Order of two Bloch levels at k = (1/2, 1/2, 0) in a body-centred tetragonal lattice with space group I4cm

A particle in the infinite continuum has H = −∇² + V, with

V = 2.5 C₁ + 3 C₂
C₁ = sin 2x sin y cos z − sin x sin 2y cos z
C₂ = cos x cos y sin 2z

The coordinates are the phases bᵢ·r of the conventional cell's reciprocal basis, so ∇² = ∂x² + ∂y² + 1.5∂z², with energies in units of ħ²b₁²/2m. Reciprocal vectors G = (h, j, l) have integer entries with h + j + l even, and |G|² = h² + j² + 1.5l².

At Bloch vector k = (1/2, 1/2, 0), sector A is even under (x, y, z) → (y, x, z + π), and odd under (−y, −x, z + π). Sector B is even under (−y, −x, z + π) and (−x, −y, z). Bound their lowest levels, E_A and E_B, and Δ = E_B − E_A.

Bounds are rounded outwards (lower ones down, upper ones up), and each term in a sum's upper bound is rounded up. Percentages and bounds on Δ come from the printed numbers.

Term by term V ≥ −(2.5×2 + 3×1) = −8, and subdividing the cell proves V ≥ v = −4.39.

Sector A has symmetrized waves of kinetic energy 0.5, 2, 2, …, of which eight are needed.

function | kinetic energy t | mean square
f₁ = sin(x/2 + y/2) | 0.5 | 1/2
f₂ = sin(3x/2 + y/2) cos z − sin(x/2 + 3y/2) cos z | 4 | 1/2
f₃ = sin(3x/2 − 3y/2) cos z | 6 | 1/4
f₄ = sin(x/2 + y/2) sin 2z | 6.5 | 1/4
f₅ = sin(5x/2 − y/2) cos z + sin(x/2 − 5y/2) cos z | 8 | 1/2
f₆ = sin(3x/2 − y/2) sin 2z − sin(x/2 − 3y/2) sin 2z | 8.5 | 1/2
f₇ = sin(5x/2 + 3y/2) cos z − sin(3x/2 + 5y/2) cos z | 10 | 1/2
f₈ = sin(3x/2 + 3y/2) sin 2z | 10.5 | 1/4

C₁f₁ = (1/4) f₂ − (1/2) f₃ + (1/4) f₅ − (1/4) f₇
C₂f₁ = −(1/4) f₄ + (1/4) f₆ + (1/4) f₈
Vf₁ = 0.625 f₂ − 1.25 f₃ − 0.75 f₄ + 0.625 f₅ + 0.75 f₆ − 0.625 f₇ + 0.75 f₈

So f₁ has energy θ = 0.5, and squared couplings (after normalization) w₂ = 0.625² = 0.390625, w₃ = 1.25²/2 = 0.78125, w₄ = 0.75²/2 = 0.28125, w₅ = 0.625² = 0.390625, w₆ = 0.75² = 0.5625, w₇ = 0.625² = 0.390625 and w₈ = 0.75²/2 = 0.28125. Orthogonal to f₁, H ≥ t + v ≥ 2 − 4.39 = −2.39. By the Schur complement, any E below −2.39 with Σ w/(t + v − E) ≤ θ − E is a lower bound. At E = −2.4 the sum is 0.390625/2.01 + 0.78125/4.01 + 0.28125/4.51 + 0.390625/6.01 + 0.5625/6.51 + 0.390625/8.01 + 0.28125/8.51 ≤ 0.195 + 0.195 + 0.063 + 0.065 + 0.087 + 0.049 + 0.034 = 0.688, and θ − E = 2.9, so E_A ≥ −2.4. Temple's inequality gives nothing from f₁, since −2.39, the bound on the sector's second level, doesn't exceed θ. V averages 0 in f₃, so f₁ + u f₃ has energy (0.5 − 1.25 u + 3 u²)/(1 + 0.5 u²), and u = 0.22 gives E_A ≤ 0.37.

Sector B starts at t = 0.5, 2.5, 4, …, of which seven are needed.

function | t | mean square
g₁ = cos(x/2 + y/2) | 0.5 | 1/2
g₂ = cos(3x/2 + y/2) cos z − cos(x/2 + 3y/2) cos z | 4 | 1/2
g₃ = cos(x/2 + y/2) sin 2z | 6.5 | 1/4
g₄ = cos(5x/2 − y/2) cos z − cos(x/2 − 5y/2) cos z | 8 | 1/2
g₅ = cos(3x/2 − y/2) sin 2z + cos(x/2 − 3y/2) sin 2z | 8.5 | 1/2
g₆ = cos(5x/2 + 3y/2) cos z − cos(3x/2 + 5y/2) cos z | 10 | 1/2
g₇ = cos(3x/2 + 3y/2) sin 2z | 10.5 | 1/4

C₁g₁ = −(1/4) g₂ + (1/4) g₄ − (1/4) g₆
C₂g₁ = (1/4) g₃ + (1/4) g₅ + (1/4) g₇
Vg₁ = −0.625 g₂ + 0.75 g₃ + 0.625 g₄ + 0.75 g₅ − 0.625 g₆ + 0.75 g₇

Here θ = 0.5, and w₂ = 0.625² = 0.390625, w₃ = 0.75²/2 = 0.28125, w₄ = 0.625² = 0.390625, w₅ = 0.75² = 0.5625, w₆ = 0.625² = 0.390625 and w₇ = 0.75²/2 = 0.28125. E must stay below 2.5 − 4.39 = −1.89. At E = −1.9 the sum is 0.390625/1.51 + 0.28125/4.01 + 0.390625/5.51 + 0.5625/6.01 + 0.390625/7.51 + 0.28125/8.01 ≤ 0.259 + 0.071 + 0.071 + 0.094 + 0.053 + 0.036 = 0.584, and θ − E = 2.4, so E_B ≥ −1.9. Temple fails, as −1.89 ≤ θ. V averages 0 in g₂, so g₁ + u g₂ has energy (0.5 − 1.25 u + 4 u²)/(1 + u²), and u = 0.17 gives E_B ≤ 0.40.

So far −2.27 ≤ Δ ≤ 2.8, which leaves the order open. Now let P project on a sector's n functions of least kinetic energy, listed above or not. Ritz's upper bound ignores the rest. Schur's lower bound keeps the couplings to them, but lowers V to −4.39 among them. Aronszajn's lowers W = V + 4.39 ≥ 0 to WP(PWP)⁻¹PW, and also bounds the second level, which Temple's inequality needs.

sector | n | Ritz (upper) | Schur | Aronszajn | Temple | (upper − best lower)/splitting | time
A | 1 | 0.50 | −2.40 | −2.40 | no bound | 2175% | 4 ms
A | 3 | 0.50 | −2.02 | −1.91 | no bound | 1807% | 4 ms
A | 7 | 0.39 | −0.46 | −0.32 | −9.83 | 532% | 4 ms
A | 17 | 0.10 | −0.05 | −0.04 | −1.08 | 105% | 6 ms
A | 38 | 0.0145 | 0.0060 | 0.0064 | −0.1504 | 6.1% | 10 ms
A | 88 | 0.00785 | 0.00764 | 0.00764 | 0.00117 | 0.16% | 24 ms
A | 196 | 0.0076702 | 0.0076685 | 0.0076685 | 0.0075685 | 0.0013% | 0.1 s
B | 1 | 0.50 | −1.90 | −1.90 | no bound | 1800% | 6 ms
B | 4 | 0.38 | −0.10 | −0.05 | no bound | 322% | 7 ms
B | 10 | 0.29 | 0.01 | 0.04 | −0.70 | 187% | 7 ms
B | 23 | 0.1479 | 0.1389 | 0.1394 | 0.0721 | 6.4% | 7 ms
B | 54 | 0.14189 | 0.14088 | 0.14090 | 0.12703 | 0.74% | 13 ms
B | 126 | 0.1410319 | 0.1410279 | 0.1410280 | 0.1409232 | 0.0029% | 46 ms
B | 279 | 0.14102832 | 0.14102831 | 0.14102830 | 0.14102816 | 7.5×10⁻⁶% | 0.2 s

Hence 0.13335811 ≤ Δ ≤ 0.13335982, and A is lower. Among all the levels at this k (uncertified), E_A is band 1 and E_B is band 2.

First-order perturbation theory gives Δ = 0, missing the splitting. Second order gives 0.5 − 0.390625/3.5 − 0.78125/5.5 − 0.28125/6 − 0.390625/7.5 − 0.5625/8 − 0.390625/9.5 − 0.28125/10 ≈ 0.00783 for A, which is provably too high, by about 0.12% of |Δ|. For B it gives 0.5 − 0.390625/3.5 − 0.28125/6 − 0.390625/7.5 − 0.5625/8 − 0.390625/9.5 − 0.28125/10 ≈ 0.14988, which is provably too high, by about 6.6% of |Δ|.

Against E_A ≈ 0.008, at n = 7 the Ritz value, 0.385, is 0.377 too high and the Schur bound, −0.453, is 0.461 too low. The omitted part of the state has mean kinetic energy 7.4 and mean potential −0.7 (uncertified), where the bound assumes −4.39. Giving every omitted function the least of their kinetic energies, 6, makes the Schur bound −0.802, which multiplies its error by 1.8. Using the floor −8 instead makes the Schur bound −2.436, which multiplies its error by 5.3.